Density-matrix bounds for SiF₂ as F1–Si–F2 bends, (10e, 8o)

The model geometry is C2v, with these bond lengths in Å: each Si–F 1.63. Angle: F1–Si–F2 100°. From there the angle F1–Si–F2 is set to θ = 75°, 90°, 105°, 120°, 135°, 150°, 165° and 180°. At each point H is the Coulomb Hamiltonian of 10 electrons in the 8 natural orbitals of a ¹A₁ CASSCF/cc-pVDZ solution, with 11 inner orbitals (6 a₁, 1 b₁, 4 b₂) kept full. This finite model is defined by its integrals in double precision, and its lower bounds say nothing about the continuum.

Orbitals at 105° (C2v labels; main atomic weights; outer means beyond the valence shells):
1 (a₁): nonbonding; F 2p 80%, Si 3s 17%
2 (b₁): π(Si–F); F 2p 89%, Si 3p 10%
3 (a₂): nonbonding π; F 2p 99%
4 (a₁): σ(Si–F); F 2p 75%, Si 3p 18%
5 (b₂): σ(Si–F); F 2p 84%, Si 3p 9%
6 (a₁): σ*(Si–F); Si 3p 41%, Si 3s 13%, non-valence 29%
7 (b₁): partly outer F p
8 (b₂): partly outer

E(θ) is H's lowest singlet eigenvalue, in millihartree (mEh) from −487.891 hartree. The correlation energy will mean its depth below the restricted Hartree–Fock solution of H that is reached from Φ, the closed-shell determinant of these orbitals with most weight in that state. How do the lower bounds hold up along this path, and do MP2 or coupled cluster fall below them?

Energy bounds are rounded outwards (lower ones down, upper ones up), and MP2, CCSD and CCSD(T) energies towards E. The bounds' gaps, and the percentages that follow, come from the printed numbers.

⟨H⟩ is linear in the one- and two-electron density matrices (the moments), so its minimum under conditions that every state obeys is a lower bound, here certified in interval arithmetic. The minimizing moments are called the optimum. With annihilators a, occupations n = a†a and their total N, ⟨B†B⟩ ≥ 0 for any linear combination B of monomials aa (D), a†a† (Q) or a†a (G). For aaa (T1) or a†aa (T2), the three-electron terms cancel in ⟨B†B + BB†⟩ ≥ 0. The moments are spin-invariant, and obey the sum rules ⟨X(N − 10)⟩ = ⟨XS_z⟩ = 0 for X = 1 or a†a.

Full CI gives the trial state Ψ (¹A₁), which is numerically exact, so the gaps below are the lower bounds' own slack.
θ | natural occupations | weight of Φ | correlation energy | E ≤
75° | 2.00 1.99 1.99 1.98 1.98 0.02 0.02 0.02 | 0.97 | 75.1 | −38.818
90° | 2.00 1.99 1.99 1.98 1.98 0.02 0.02 0.02 | 0.97 | 72.8 | −71.670
105° | 2.00 1.99 1.99 1.98 1.98 0.02 0.02 0.02 | 0.97 | 71.9 | −72.983
120° | 2.00 1.99 1.99 1.98 1.98 0.02 0.02 0.02 | 0.97 | 72.0 | −58.607
135° | 2.00 1.99 1.99 1.98 1.98 0.02 0.02 0.02 | 0.97 | 72.9 | −35.344
150° | 1.99 1.99 1.99 1.98 1.98 0.03 0.03 0.02 | 0.97 | 73.6 | −9.107
165° | 1.99 1.99 1.98 1.98 1.90 0.10 0.02 0.02 | 0.93 | 74.2 | 10.600
180° | 1.99 1.99 1.98 1.98 1.90 0.11 0.02 0.02 | 0.93 | 71.9 | 20.909

Lower bounds, with each gap as a share of the correlation energy:
θ | DQ | DQG | DQG+T1 | DQG+T1+T2
75° | −218.8 (240%) | −41.87 (4.1%) | −40.336 (2.0%) | −38.931 (0.15%)
90° | −250.6 (246%) | −74.72 (4.2%) | −73.325 (2.3%) | −71.773 (0.14%)
105° | −250.5 (247%) | −76.17 (4.4%) | −74.787 (2.5%) | −73.081 (0.14%)
120° | −232.2 (241%) | −62.22 (5.0%) | −60.70 (2.9%) | −58.712 (0.15%)
135° | −206.2 (234%) | −39.23 (5.3%) | −37.67 (3.2%) | −35.465 (0.17%)
150° | −180.3 (233%) | −13.39 (5.8%) | −11.79 (3.6%) | −9.252 (0.20%)
165° | −126.8 (185%) | 5.45 (6.9%) | 7.66 (4.0%) | 10.459 (0.19%)
180° | −112.2 (185%) | 15.92 (6.9%) | 18.17 (3.8%) | 20.777 (0.18%)
mean seconds | 0.06 | 0.1 | 0.2 | 1.5

Next is the DQG optimum, uncertified. An eigenvalue is the least value of a condition's mean square over B with coefficients of norm 1 (– if above −10⁻⁵).
θ | DQG gap | largest difference from Ψ's occupations | T1 eigenvalue | T2 eigenvalue | gap closed by T1
75° | 3.052 | 0.0023 | −0.0012 | −0.0021 | 50%
90° | 3.05 | 0.0023 | −0.0011 | −0.0020 | 46%
105° | 3.187 | 0.0025 | −0.0011 | −0.0021 | 43%
120° | 3.613 | 0.0034 | −0.0014 | −0.0022 | 42%
135° | 3.886 | 0.0039 | −0.0015 | −0.0024 | 40%
150° | 4.283 | 0.0037 | −0.0024 | −0.0027 | 37%
165° | 5.15 | 0.0091 | −0.0042 | −0.0056 | 43%
180° | 4.989 | 0.0078 | −0.0041 | −0.0057 | 45%

At 105°, Ψ has the leading weights |22222000⟩ 0.973, |22211101⟩ 0.0053, |22121110⟩ 0.0039 (digits are occupations of that point's natural orbitals, in order). The DQG optimum violates T1, for example on orbitals 2 [π(Si–F)], 3 [nonbonding π], 4 [σ(Si–F)], 6 [σ*(Si–F)] and 7 [partly outer F p]. Take B₁ = a₄↓a₃↑a₂↑ and B₂ = a₇↑a₆↓a₃↑ (braces are anticommutators).
rounded mean of | Ψ | DQG
{B₁†, B₁} = n₂↑n₃↑n₄↓ + (1−n₂↑)(1−n₃↑)(1−n₄↓) = 1 − n₂↑ − n₃↑ − n₄↓ + n₂↑n₃↑ + n₂↑n₄↓ + n₃↑n₄↓ | 0.9842 | 0.9832
{B₂†, B₂} = n₃↑n₆↓n₇↑ + (1−n₃↑)(1−n₆↓)(1−n₇↑) | 0.0012 | 0.0004
{B₁†, B₂} = −[n₃↑ + (1−n₃↑)]a†₂↑a†₄↓a₇↑a₆↓ = −a†₂↑a†₄↓a₇↑a₆↓ | 0.0291 | 0.0268
In the last column the cross term's size exceeds the Cauchy–Schwarz limit √(0.9832×0.0004) = 0.0198. For B = B₁ − 26B₂, ⟨B†B + BB†⟩ = 0.9832 + 676×0.0004 − 52×0.0268 = −0.1400, against 0.2822 in Ψ. Alone, this 2×2 block gains next to nothing.

That optimum also violates T2, for example on orbitals 2 [π(Si–F)], 3 [nonbonding π], 5 [σ(Si–F)], 7 [partly outer F p] and 8 [partly outer]. Take B₁ = a†₈↑a₃↑a₂↑ and B₂ = a†₅↑a₇↑a₃↑.
rounded mean of | Ψ | DQG
{B₁†, B₁} = n₂↑n₃↑(1−n₈↑) + (1−n₂↑)(1−n₃↑)n₈↑ = n₈↑ + n₂↑n₃↑ − n₂↑n₈↑ − n₃↑n₈↑ | 0.98437 | 0.98384
{B₂†, B₂} = n₃↑(1−n₅↑)n₇↑ + (1−n₃↑)n₅↑(1−n₇↑) | 0.00075 | 0.00017
{B₁†, B₂} = [n₃↑ + (1−n₃↑)]a†₂↑a†₅↑a₈↑a₇↑ = a†₂↑a†₅↑a₈↑a₇↑ | 0.02008 | 0.01926
In the last column the cross term's size exceeds the Cauchy–Schwarz limit √(0.98384×0.00017) = 0.01293. For B = B₁ − 35B₂, ⟨B†B + BB†⟩ = 0.98384 + 1225×0.00017 − 70×0.01926 = −0.15611, against 0.49752 in Ψ. Alone, this 2×2 block gains next to nothing.

At 165°, where the DQG gap is largest in mEh, Ψ has the leading weights |22222000⟩ 0.928, |22220200⟩ 0.044, |22112011⟩ 0.0054. The DQG optimum violates T1, for example on orbitals 3 [σ(Si–F)], 4 [nonbonding], 5 [σ*(Si–F)] and 8 [partly outer]. Take B₁ = a₈↑a₅↑a₄↑ and B₂ = a₈↑a₄↑a₃↑.
rounded mean of | Ψ | DQG
{B₁†, B₁} = n₄↑n₅↑n₈↑ + (1−n₄↑)(1−n₅↑)(1−n₈↑) = 1 − n₄↑ − n₅↑ − n₈↑ + n₄↑n₅↑ + n₄↑n₈↑ + n₅↑n₈↑ | 0.0033 | 0.0031
{B₂†, B₂} = n₃↑n₄↑n₈↑ + (1−n₃↑)(1−n₄↑)(1−n₈↑) | 0.0012 | −0.0003
{B₁†, B₂} = −[n₄↑n₈↑ − (1−n₄↑)(1−n₈↑)]a†₅↑a₃↑ = (1 − n₄↑ − n₈↑)a†₅↑a₃↑ | −0.0017 | −0.0027
The last column's −0.0003 for B₂ is already impossible, and the cross term makes it worse. For B = B₁ + B₂, ⟨B†B + BB†⟩ = 0.0031 − 0.0003 − 2×0.0027 = −0.0026, against 0.0011 in Ψ. Alone, this 2×2 block gives E ≥ 5.71, closing 5.0% of the gap.

That optimum also violates T2, for example on orbitals 3 [σ(Si–F)], 4 [nonbonding], 5 [σ*(Si–F)], 7 [on Si] and 8 [partly outer]. Take B₁ = a†₇↓a₅↑a₄↑, B₂ = a†₅↓a₇↑a₄↑ and B₃ = a†₅↓a₈↑a₃↑, with {B₁†, B₃} = 0.
rounded mean of | Ψ | DQG
{B₁†, B₁} = n₄↑n₅↑(1−n₇↓) + (1−n₄↑)(1−n₅↑)n₇↓ = n₇↓ + n₄↑n₅↑ − n₄↑n₇↓ − n₅↑n₇↓ | 0.9370 | 0.9391
{B₂†, B₂} = n₄↑(1−n₅↓)n₇↑ + (1−n₄↑)n₅↓(1−n₇↑) | 0.0053 | 0.0072
{B₃†, B₃} = n₃↑(1−n₅↓)n₈↑ + (1−n₃↑)n₅↓(1−n₈↑) | 0.0048 | 0.0035
{B₁†, B₂} = −[n₄↑ + (1−n₄↑)]a†₅↑a†₅↓a₇↓a₇↑ = −a†₅↑a†₅↓a₇↓a₇↑ | 0.0361 | 0.0664
{B₂†, B₃} = [(1−n₅↓) + n₅↓]a†₄↑a†₇↑a₈↑a₃↑ = a†₄↑a†₇↑a₈↑a₃↑ | 0.0042 | 0.0042
For B = B₁ − 10B₂ + 9B₃, the last column gives ⟨B†B + BB†⟩ = 0.9391 + 100×0.0072 + 81×0.0035 − 20×0.0664 − 180×0.0042 = −0.1414, against 0.3778 in Ψ. Alone, this 3×3 block gives E ≥ 5.65, closing 3.9% of the gap.

At 180°, Ψ has the leading weights |22222000⟩ 0.929, |22220200⟩ 0.045, |22112011⟩ 0.0054. The DQG optimum violates T2, for example on orbitals 3 [π(Si–F)], 4 [nonbonding], 7 [π*(Si–F)] and 8 [outer F p]. Take B₁ = a†₇↓a₈↑a₃↑ and B₂ = a†₇↓a₇↑a₄↑.
rounded mean of | Ψ | DQG
{B₁†, B₁} = n₃↑(1−n₇↓)n₈↑ + (1−n₃↑)n₇↓(1−n₈↑) = n₇↓ − n₃↑n₇↓ + n₃↑n₈↑ − n₇↓n₈↑ | 0.0048 | 0.0037
{B₂†, B₂} = n₄↑n₇↑(1−n₇↓) + (1−n₄↑)(1−n₇↑)n₇↓ | 0.0046 | 0.0025
{B₁†, B₂} = [(1−n₇↓) + n₇↓]a†₃↑a†₈↑a₇↑a₄↑ = a†₃↑a†₈↑a₇↑a₄↑ | −0.0042 | −0.0040
In the last column the cross term's size exceeds the Cauchy–Schwarz limit √(0.0037×0.0025) = 0.0030. For B = B₁ + B₂, ⟨B†B + BB†⟩ = 0.0037 + 0.0025 − 2×0.0040 = −0.0018, against 0.0010 in Ψ. Alone, this 2×2 block, the better of two tried, gives E ≥ 16.02, closing 2.0% of the gap.

MP2, CCSD (iterated from the CISD amplitudes) and CCSD(T) are floating-point values for the same H, on the restricted Hartree–Fock solution that Φ relaxes to.
θ | HOMO–LUMO gap (hartree) | MP2 | CCSD | CCSD(T)
75° | 1.26 | −27.5 | −37.63 | −38.689
90° | 1.25 | −61.0 | −70.49 | −71.558
105° | 1.22 | −62.4 | −71.80 | −72.874
120° | 1.05 | −47.6 | −57.39 | −58.484
135° | 0.90 | −23.9 | −33.96 | −35.195
150° | 0.77 | 3.0 | −7.39 | −8.917
165° | 0.45 | 32.7 | 12.46 | 10.94
180° | 0.46 | 42.3 | 22.78 | 21.21
All the values shown lie above the upper bounds, and so above E.

One point's lower bound and another's upper bound enclose E(180°) − E(105°), which the trial energies put at 93.892.
conditions | at least | at most | width over that
DQG | 15.92 − (−72.983) = 88.903 | 20.909 − (−76.17) = 97.079 | 8.7%
DQG+T1 | 18.17 − (−72.983) = 91.153 | 20.909 − (−74.787) = 95.696 | 4.8%
DQG+T1+T2 | 20.777 − (−72.983) = 93.76 | 20.909 − (−73.081) = 93.99 | 0.24%
DQG+T1+T2 proves that 105° is the lowest of these points in this orbital space, whereas DQG+T1 cannot rule out 90°.